A strict-correlation bound on the ground state of two electrons hopping on 5 sites of a triangular lattice

A finite lattice model has two spin-polarized electrons, at most one per site. Along two unit vectors at 60°, the sites are A (1,0), B (2,0), C (3,0), D (0,1), E (1,1):

   A B C
  D E

The Coulomb pair energy 120/r is rounded to w = 120, 69, 60, 45 at squared distances r² = 1, 3, 4, 7. A uniform field, adding 24 per unit of the first coordinate, gives the rounded site energies v = A 24, B 48, C 72, D 0, E 24. With n_i counting the particles on site i, the Hamiltonian is Ĥ = T + Σ v_i n_i + W, where W is the total repulsion and T hops with amplitude −t = −5 along the bonds AB, AD, AE, BC, BE, DE. E₀ is its lowest eigenvalue.

Bounds are rounded outwards (lower ones down, upper ones up), and probabilities are rounded down. Gaps come from the printed numbers.

The pair energies are
    B   C   D   E
A 120  60 120 120
B     120  69 120
C          45  69
D             120

Upper bounds. Without hopping, a best configuration (list of occupied sites) is BD, with repulsion 69 and site energy 48, so E₀ ≤ 117. A trial vector from diagonalizing 10 states gives E₀ ≤ 110.13, with ⟨n⟩ = A 0.03, B 0.54, C 0.43, D 0.98, E 0.02. Gaps are relative to the 6.87 that hopping gains.

Lower bounds. For any potential u, Ĥ = (T + Σ (v_i + u_i) n_i) + (W − Σ u_i n_i). The first part describes free fermions, and is at least the sum of its lowest filled levels, which are rounded down here. The second is classical, and is at least its minimum over the 10 configurations.
1. Take u = 0. The filled levels sum to −2.45 + 19.73 = 17.28. The classical minimum is 45, at CD. So E₀ ≥ 62.28 (gap 697%).
2. Take u = −v, which leaves bare hopping. The filled levels sum to −13.21 − 3.62 = −16.83. The classical minimum is 69 + 48 = 117, at BD (tied with CD). So E₀ ≥ 100.17 (gap 145%).
3. Take the mean field of the trial occupations, Σ_{j≠i} w_ij ⟨n_j⟩, rounded and shifted: u = (148, 62, 49, 0, 153). The filled levels sum to −0.30 + 107.36 = 107.06. The classical minimum is 120 − 301 = −181, at AE. So E₀ ≥ −73.94 (gap 2679%).
4. Maximize over u, which is Kohn–Sham theory with the strictly correlated functional, and round: u = (67, 24, 0, 59, 67). The filled levels sum to 57.01 + 65.99 = 123.00. The classical minimum is 120 − 134 = −14, at AE (tied with BD and CD). So E₀ ≥ 109.00 (gap 16%).

Before u is rounded, mixtures of the free ground states and of the classical minima share one density, A 0.05, B 0.57, C 0.38, D 0.95, E 0.05 (uncertified). The determinant of the filled levels is itself a trial state, with energy at most 111.3. The gap of 1.13 has two sources: the trial vector lies 0.50 above step 4's sum of levels and 0.63 above its classical minimum. Eight of the vector's likeliest configurations are
configuration | repulsion W | Σu | W − Σu above its minimum | probability
BD | 69 | 83 | 0 | 0.533
CD | 45 | 59 | 0 | 0.416
DE | 120 | 126 | 8 | 0.015
AD | 120 | 126 | 8 | 0.015
AC | 60 | 67 | 7 | 0.007
CE | 69 | 67 | 16 | 0.005
AB | 120 | 91 | 43 | 0.002
BE | 120 | 91 | 43 | 0.002

Changing the hopping, with u optimized anew and each gap relative to that hopping's gain:
t | E₀ ≥, with u = 0 | E₀ ≥, best u | E₀ ≤ | gap
2 | 66.6 | 114.521 | 114.701 | 7.8%
5 | 62.2 | 109.00 | 110.13 | 16%
8 | 57.0 | 101.87 | 104.37 | 20%
20 | 30.3 | 67.50 | 74.13 | 15%
80 | −154.7 | −127.42 | −116.34 | 4.7%
200 | −555.0 | −528.72 | −517.03 | 1.8%